The spin of six strongly repelling electrons on a seven-site cluster with 10 bonds

The seven sites have one orbital each, and the 10 bonds are 1–2–3–4, 1–5, 1–6, 1–7, 2–4, 2–5, 2–6 and 2–7. The Hamiltonian is H = −t Σ hᵢⱼ + U Σ nᵢ↑nᵢ↓, where hᵢⱼ = Σσ (c†ᵢσ cⱼσ + h.c.) hops along a bond. Here t = 1, so energies are in units of t.

This finite Hubbard model holds six electrons, and E(S) is its lowest energy with total spin S. Which spin does the ground state have at large U, and from which U on can that be proved?

Each U that suffices for the proof is rounded up, as are bounds marked ≤. Ratios come from the printed numbers.

The one-electron levels are −3.30104, −1.23230, 0 (twice), 1, 1.35295 and 2.18039. The fully polarized state fills the lowest six, for an energy of −2.1804 at any U. There is one hole, and the product of the matrix elements −t is negative around the loop through sites 1, 2 and 5, so Nagaoka's sign condition fails. Let T be the hopping, P project on states with no doubly occupied site, and Q = 1 − P. At U = ∞ only PTP is left.

S | multiplets in P | in Q | lowest of T | lowest of PTP
0 | 35 | 455 | −9.0667 | −2.7843
1 | 63 | 525 | −9.0667 | −2.9575
2 | 35 | 105 | −6.8344 | −2.7482
3 | 7 | 0 | −2.1804 | −2.1804

The triplet wins at U = ∞, and since that state feels no repulsion, its energy E* ≈ −2.9575 is an upper bound at every U. For another spin, let γ be the height of PTP above E*, and κ the depth of T below E*, so that Q(H − E*)Q ≥ U − κ. With B = QTP, the Schur complement shows that this spin lies above E* once U > κ + ‖B(PTP − E*)⁻¹B†‖, and more crudely once U > κ + ‖B‖²/γ. For S = 0 the crude value is about 6.1092 + 21.227/0.1732. Keeping all of QHQ gives the exact U at which the spin passes E*. Each value is rounded up and verified (0.1 s in all), and covers every larger U. S = 3 has no states in Q, and stays above E*.

S | κ | γ | ‖B‖² | U that suffices: crude | with the resolvent | with all of QHQ
0 | 6.1092 | 0.1732 | 21.227 | 129 | 114 | 107
2 | 3.8769 | 0.2093 | 16.518 | 82.8 | 77 | 71.8

So the ground state is a triplet for every U ≥ 107. The crude test asks for 1.21 times that, and the resolvent for 1.07 times. The triplet's own energy is lower at finite U, and an upper bound found at one U holds for all smaller U. Using it in place of E* extends the proof a step at a time.

from U | E(1) ≤ | first other spin to reach it | proved down to U
107 | −3.1500 | 0 | 49.8
49.8 | −3.3664 | 0 | 30.8
30.8 | −3.6089 | 0 | 21.3
21.3 | −3.8812 | 0 | 15.6
15.6 | −4.1867 | 0 | 11.8
11.8 | −4.5281 | 0 | 9.1
9.1 | −4.9045 | 0 | 7.09
7.09 | −5.3130 | 0 | 5.54

Together these prove S = 1 for all U ≥ 5.54, where we stop. Uncertified values of E(S) − E*, for the spins that depend on U, are:

U | S = 0 | S = 1 | S = 2
5 | −2.533 | −2.976 | −1.909
10 | −1.440 | −1.804 | −1.101
20 | −0.700 | −0.979 | −0.508
50 | −0.191 | −0.407 | −0.089
100 | −0.011 | −0.206 | 0.059
200 | 0.081 | −0.103 | 0.134
500 | 0.136 | −0.041 | 0.179

Other electron numbers N < 7 go the same way.

N | E* | other S | κ | γ | ‖B‖² | U with the resolvent | with all of QHQ
2 | −5.0928 (S = 0) | 1 | −0.5595 | 0.5595 | 0.00 | 0 | 0
3 | −5.6575 (S = 1/2) | 3/2 | −1.1242 | 1.1242 | 0.00 | 0 | 0
4 | −5.1828 (S = 1) | 0 | 3.8839 | 0.0148 | 20.90 | 741 | 733
4 | the same | 2 | −0.6495 | 0.6495 | 0.00 | 0 | 0
5 | −4.4653 (S = 1/2) | 3/2 | 3.3691 | 0.1770 | 16.72 | 78.2 | 72.8
5 | the same | 5/2 | −0.9320 | 0.9320 | 0.00 | 0 | 0